Two bosons and an impurity in a one-dimensional trap

Two identical bosons A of mass 1 and an atom B of mass 3 move on a continuous line, each in a harmonic trap with ħ = ω = 1. Pairs repel by gδ(x − x′), with g(AA) = 0 and g(AB) = 0.5. E is the third level of even parity of the internal motion, without the centre of mass's ½.

Bounds are rounded outwards (lower ones down, upper ones up). Gaps come from the printed numbers.

In mass-scaled coordinates this is a plane oscillator, where a pair of reduced mass μ makes a δ line of strength γ = g√μ: 0.5√(3/4) = 0.43301 for AB. Each ordering fills a wedge of angle φ, with cos²φ = (1/2) × (3/4)/1² = 3/8 (52.24°) for AAB and cos²φ = (3/4) × (3/4)/3² = 1/16 (75.52°) for ABA. Free levels are 1, 3, 3, 5, 5, 5, 7, 7, …, and hard cores on all three pairs give 3 + 180°/75.52° in ABA, so 3 ≤ E ≤ 5.384.

In the free states with (2, 0) and (0, 2) quanta along and across AA, √π V = 2 × 0.43301 × [[43/128, 45/128], [45/128, 59/128]] ≈ [[0.291, 0.304], [0.304, 0.399]], with eigenvalues 0.036 and 0.654, so first order estimates 3 + 0.654/√π = 3.369.

Weinstein weakens each line by letting it act on only n Hermite modes. With G their free resolvent, each negative eigenvalue of 1/γ + G(ε) is a level lifted above ε. Take ε = 3.14 and the mode exp(−x²/2), which leaves 2.64 for the motion across. On one line G = Γ(−1.07)/2Γ(−0.57) = −1.9308. Between lines √π G = Σⱼ C(2j, j) 4⁻ʲ cos²ʲφ/(2j + 1 − ε):
AB and the other AB: −1/2.14 − (1/32)/0.14 + (3/2048)/1.86 + 7.63×10⁻⁵/3.86 + 4.17×10⁻⁶/5.86 + …, so the whole series gives G = −0.3891.
On the normalized sum of the AB modes, 1/γ + G = 2.3094 − 1.9308 − 0.3891 ≈ −0.011. Of three free levels under 3.14, two can stay, so E ≥ 3.14. At 3.19, 0.569 lifts zero of three, too few.

Rayleigh–Ritz with polynomials in each wedge's polar coordinates gives upper bounds. Gaps are relative to the shift from 3, about 0.326.
n | trial functions | lower | upper | gap | time
1 | 6 | 3.14 | 4.03 | 273% | 30 ms
2 | 15 | 3.3240 | 3.3311 | 2.2% | 40 ms
4 | 45 | 3.32578 | 3.32615 | 0.11% | 50 ms
8 | 91 | 3.326041 | 3.326138 | 0.030% | 60 ms
16 | 191 | 3.326107 | 3.326138 | 0.0095% | 90 ms
32 | 305 | 3.326127 | 3.326138 | 0.0034% | 0.17 s
So 3.326127 ≤ E ≤ 3.326138.

The same methods enclose the other low levels of this symmetry.
level | free | bounds (lower at n = 8) | all cores hard
lowest | 1 | [1.412539, 1.412608] | 1 + 180°/75.52° ≈ 3.383 in ABA
second | 3 | [3.020311, 3.020313] | 1 + 180°/52.24° ≈ 4.446 in AAB
fourth | 5 | [5.016431, 5.016434] | 3 + 180°/52.24° ≈ 6.446 in AAB
fifth | 5 | [5.184328, 5.184337] | 5 + 180°/75.52° ≈ 7.383 in ABA
sixth | 5 | [5.28823, 5.28835] | 1 + 360°/52.24° ≈ 7.891 in AAB

Scaling all couplings:
g(AB) | lower at n = 16 | upper
0.05 | 3.0364563 | 3.0364564
0.25 | 3.1734273 | 3.1734319
1 | 3.57822 | 3.57839
5 | 4.3623 | 4.3635